Barta bounds for the 4fπ level of SN²²⁺ at R = 1.5

An electron in ℝ³ has H = −½Δ − 16/r_A − 7/r_B in atomic units, with A and B fixed 1.5 apart. With ξ = (r_A+r_B)/1.5 and η = (r_B−r_A)/1.5, 4fπ is ρe^(iφ)f(ξ)g(η), in cylindrical ρ and φ, where f has no node and g has 2 nodes. We enclose its energy E without any integral.

Bounds are rounded outwards (lower ones down, upper ones up). Gaps come from the printed bounds.

For E = −(8/9)p², 2r_Ar_B(H−E) acts on fg as the sum of
X = −(ξ²−1)∂² − 4ξ∂ + p²(ξ²−1) − 34.5ξ and Y = −(1−η²)∂² + 4η∂ + p²(1−η²) − 13.5η.
X's lowest eigenvalue α and Y's third β grow with p and cancel at 4fπ, so α + β ≥ 0 at some p proves E ≥ −(8/9)p². Barta's inequality, applied between the nodes, keeps them within the ranges of Xf/f and Yg/g for trial functions with the right numbers of nodes. These ratios have poles unless Xf and Yg vanish at the nodes.

From below, take p = 4.311, t = (ξ−1)/(ξ+1) in [0,1), and f = (ξ+1)^(2.0014) e^(−4.311ξ)h(t). Then Xf/f has the term (8.622×4.0014 − 34.5)ξ ≥ 0.0000708, and the rest is −21.25887 − 6.00700t − [t(1−t)²h″ + (2 − 15.2412t − 4.0028t²)h′]/h. Put h = exp(∫v dt) with v = 0.3739. That makes the rest
−22.00667 − 0.44812t + 1.77625t² − 0.13980t³,
whose turning and end values are −22.00667 at t = 0, −22.03522 at 0.13 and −20.81834 at 1. Adding the ξ term's 0.0000708, α ≥ −22.0352.
Put g = (η−0.1539)(η−0.7942)exp(∫v dη) with v = ℓ + (η−0.1539)(η−0.7942)(−0.768 − 0.2125η), where ℓ ≈ 1.66962 + 1.34770η has the least degree that makes Yg vanish at 0.1539 and 0.7942. Then Yg/g = 18.58472 − 13.5η − 18.58472η² − (1−η²)(4.53287 + 5.32711η + 1.77904η² − 2.99231η³ − 0.55024η⁴ + 0.24077η⁵ + 0.04516η⁶) + 4η(1.57575 + 2.04987η − 0.56653η² − 0.2125η³) − (−8.08284 − 11.90306η − 7.69708η² + 2.66906η³ + 0.85η⁴), the last bracket coming from differentiating the factor (η−0.1539)(η−0.7942). That is
22.13469 − 0.62104η + 0.06566η² + 3.38425η³ + 0.62927η⁴ − 3.23309η⁵ − 0.59539η⁶ + 0.24077η⁷ + 0.04516η⁸,
whose turning and end values are 22.50848 at η = −1, 22.04199 at −0.74, 22.24856 at −0.28, 22.03554 at 0.25, 22.51294 at 0.80 and 22.05029 at 1. So β ≥ 22.0355, α + β ≥ 0.0003, and E ≥ −(8/9)(4.311)² ≥ −16.520. Here and below, coefficients are shown rounded, but each step and value uses the exact ones.

From above, take p = 4.25, and f = (ξ+1)^(2.05) e^(−4.25ξ)h(t). Then Xf/f has the term (8.5×4.05 − 34.5)ξ ≤ −0.075, and the rest is −21.525 − 6.253t − [t(1−t)²h″ + (2 − 14.9t − 4.1t²)h′]/h. Put h = exp(∫v dt) with v = 0.33. That makes the rest
−22.185 − 1.444t + 1.571t² − 0.109t³,
whose turning and end values are −22.185 at t = 0, −22.528 at 0.48 and −22.168 at 1. Adding the ξ term's −0.075, α ≤ −22.24.
Put g = (η−0.14)(η−0.79)exp(∫v dη) with v = ℓ + (η−0.14)(η−0.79)(−0.8 − 0.32η), where ℓ ≈ 1.643 + 1.293η has the least degree that makes Yg vanish at 0.14 and 0.79. Then Yg/g = 18.063 − 13.5η − 18.063η² − (1−η²)(4.419 + 5.220η + 1.486η² − 3.007η³ − 1.029η⁴ + 0.322η⁵ + 0.102η⁶) + 4η(1.555 + 2.002η − 0.502η² − 0.32η³) − (−8.059 − 11.582η − 7.942η² + 2.605η³ + 1.28η⁴)
= 21.703 − 0.919η + 0.820η² + 3.612η³ − 0.045η⁴ − 3.328η⁵ − 1.131η⁶ + 0.322η⁷ + 0.102η⁸,
whose turning and end values are 21.763 at η = −1, 22.003 at −0.45, 21.577 at 0.23, 22.047 at 0.75 and 21.135 at 1. So β ≤ 22.05, α + β ≤ −0.19, and E ≤ −(8/9)(4.25)² ≤ −16.05.

At p = 4.311, α's floor −22.0352 becomes −27.27 without the coefficient 0.3739. At p = 4.311, β's floor 22.0355 becomes 20.43 with the node 0.1539 at 0.1039, 19.35 with the node 0.1539 at 0.2039, 11.94 with the node 0.7942 at 0.7442, 13.57 with the node 0.7942 at 0.8442, 16.14 without the coefficient −0.768 and 21.77 without the coefficient −0.2125. Without (ξ+1)^(2.0014), Xf/f would fall like −17.256ξ and give no bound.

Tuning p, the nodes and the polynomials in the two exponents, of the listed degrees in t and η, gives these bounds on E. It starts from a fit to the finite-difference results below. The slack is how far the floors lie under α and β at the true p.
degrees | lower | upper | gap/(−E) | slack under α, β | time
0, 2 | −20.0 | −15.3 | 29% | 5, 1 | 60 ms
0, 3 | −19.6 | −15.6 | 24% | 5, 0.2 | 60 ms
1, 4 | −16.52 | −16.26 | 1.6% | 0.01, 0.1 | 80 ms
1, 5 | −16.45 | −16.32 | 0.79% | 0.01, 0.02 | 80 ms
2, 6 | −16.442 | −16.422 | 0.12% | 0.002, 0.02 | 70 ms
3, 8 | −16.4302 | −16.4287 | 0.0091% | 1×10⁻⁵, 0.001 | 90 ms
4, 10 | −16.429490 | −16.429402 | 0.00054% | 2×10⁻⁶, 8×10⁻⁵ | 0.1 s

Finite differences, uncertified, give E ≈ −16.4294 and α = −β ≈ −22.11, with g vanishing at η ≈ 0.148 and 0.793.